Zero-point energy of ⁹Be³⁵Cl from local energies

The ²Σ⁺ state of ⁹Be³⁵Cl, not rotating and with electron spin ignored, is modelled in cm⁻¹ on the whole line by

H = −5.293 d²/dx² + V, V = 31760y² + 300y³ + 3100y⁴, y = 1 − e⁻ˣ < 1.

Here x = 1.5(r − 1.824) for a bond length r in Å, and the reduced mass 7.1655 u gives the kinetic coefficient K = 5.293. V was fitted to CCSD(T)/def2-TZVPP energies from 1.56 to 2.27 Å (rms error 6 cm⁻¹ about its unrounded minimum) and made to keep a single well outside that range; the rounded numbers define H.

Enclose the lowest eigenvalue E₀, and test the spectroscopic formulas for ⁹Be³⁵Cl against it. All claims are about this model, not about experiment.

Bounds, including any figure marked "at least", are rounded outwards (lower ones down, upper ones up). Slacks and percentages come from the printed numbers.

Expanding, V = 31760(x² − 0.9906x³ + 0.6668x⁴ + …). Perturbation theory then gives levels Y₀₀ + ωₑ(v + ½) − ωₑxₑ(v + ½)², with ωₑ = 2√(5.293·31760) = 820.01385, ωₑxₑ = 4.44394 and Dunham's constant Y₀₀ = 0.18738.

A Morse curve D(y − η)² has levels (2v + 1)√(KD)(1 − η) − K(v + ½)². With D = 31794 and η = −3.2×10⁻⁵, V minus that curve is about −3.256×10⁻⁵ − 2.035y − 34y² + 300y³ + 3100y⁴, which is at least −0.14 (lowest at y = 0.061). So

E₀ ≥ √(5.293·31794)·1.000032 − 5.293/4 − 0.14 ≥ 408.77.

For A = d/dx + W(y), H = K A†A + U with U = V − KW² + K(1 − y)dW/dy, so E₀ ≥ min U. A linear W repeats the Morse comparison. A term wy² in W would cancel the 300y³ at w ≈ 0.366, and keeps U bounded below for |w| < √(3100/5.293) = 24.2. Take

W = −0.4953 + 77.51y + 0.36y²,
U ≈ 408.962 − 0.04549y − 41.21y² + 4.612y³ + 3099y⁴.

U has minima 408.826 at y = −0.082 and 408.824 at y = 0.081, so E₀ ≥ 408.82. That removes 16% of the Morse bound's slack. It is still 0.26 under the best upper bound below, 409.0808931. In an uncertified grid solution the discarded K⟨A†A⟩ accounts for 0.00044 cm⁻¹, and the rest is the mean of U above the bound.

From above, take φ = exp(−77.1x − 77.6e⁻ˣ). Integrating by parts, 155.2⟨yⁿ⁺¹⟩ = (1 − n)⟨yⁿ⟩ + n⟨yⁿ⁻¹⟩, so ⟨y⟩ = 0.006443, ⟨y²⟩ = 0.00644329897, ⟨y³⟩ = 4.1516×10⁻⁵ and ⟨y⁴⟩ = 0.000124013. The kinetic energy is 5.293·77.1/2, and

E₀ ≤ ⟨H⟩ ≈ 204.045150 + 204.639175 + 0.012455 + 0.384441, at most 409.08123.

The local energy Hφ/φ ≈ 409.414 − 113.2y² + 300y³ + 3100y⁴ has variance σ² = 0.58029. Also V ≥ 31900y² − 4, which puts E₁ above 1216. Temple's inequality, E₀ ≥ ⟨H⟩ − σ²/(E₁ − ⟨H⟩), then lowers ⟨H⟩ by 0.58029/(1216 − 409.08123) ≈ 0.000719, to E₀ ≥ 409.08050.

Now multiply φ by a polynomial F(y). Any positive ψ gives Barta's bound E₀ ≥ min Hψ/ψ, which is the factorization with W = −ψ′/ψ; a linear program chooses F for it. Temple's bound uses the F of lowest energy (Ritz's). Each slack is the distance below 409.0808931, relative to the anharmonic shift |E₀ − ωₑ/2| = 0.926.

degree ≤ | Barta | slack | Temple | slack | Ritz (upper) | time
0 | 407.24 | 199% | 409.08050 | 0.042% | 409.08123 | 200 ms
2 | 408.79 | 31% | 409.08050 | 0.042% | 409.08105 | 400 ms
4 | 408.80 | 30% | 409.080879 | 0.0015% | 409.0808964 | 400 ms
6 | 409.069 | 1.3% | 409.0808930 | 1.1×10⁻⁵% | 409.0808931 | 700 ms
8 | 409.08039 | 0.054% | 409.0808930 | 1.1×10⁻⁵% | 409.0808931 | 1.3 s

Barta's certificate for degree ≤ 6 is F = 1 − 0.004044y + 0.03241y² − 0.0855y³ − 1.012y⁴ − 0.648y⁵ + 0.72y⁶. Its local energy dips to 409.0696 at y = −0.163, 409.0698 at y = −0.017 and 409.0697 at y = 0.117, while φ has an rms width of 0.080 in y. Sturm's theorem shows that neither F nor (H − 409.069)(Fφ)/φ has a root with y ≤ 1.

No Barta bound in the table passes Temple's for φ alone. For ⁹Be³⁵Cl the best enclosure is 409.0808930 ≤ E₀ ≤ 409.0808931 cm⁻¹. Hence ωₑ/2 = 410.007 is too high by at least 0.92, ωₑ/2 − ωₑxₑ/4 = 408.896 is too low by at least 0.18 and ωₑ/2 − ωₑxₑ/4 + Y₀₀ = 409.08332 is too high by at least 0.0024.

Gaps and ratios use the printed bounds unless stated. Intermediate decimals and uncertified values are each rounded from full precision, but the tested formulas use the printed constants. The final lower bound is the table's at degree 6, and the worked certificates are lower rungs.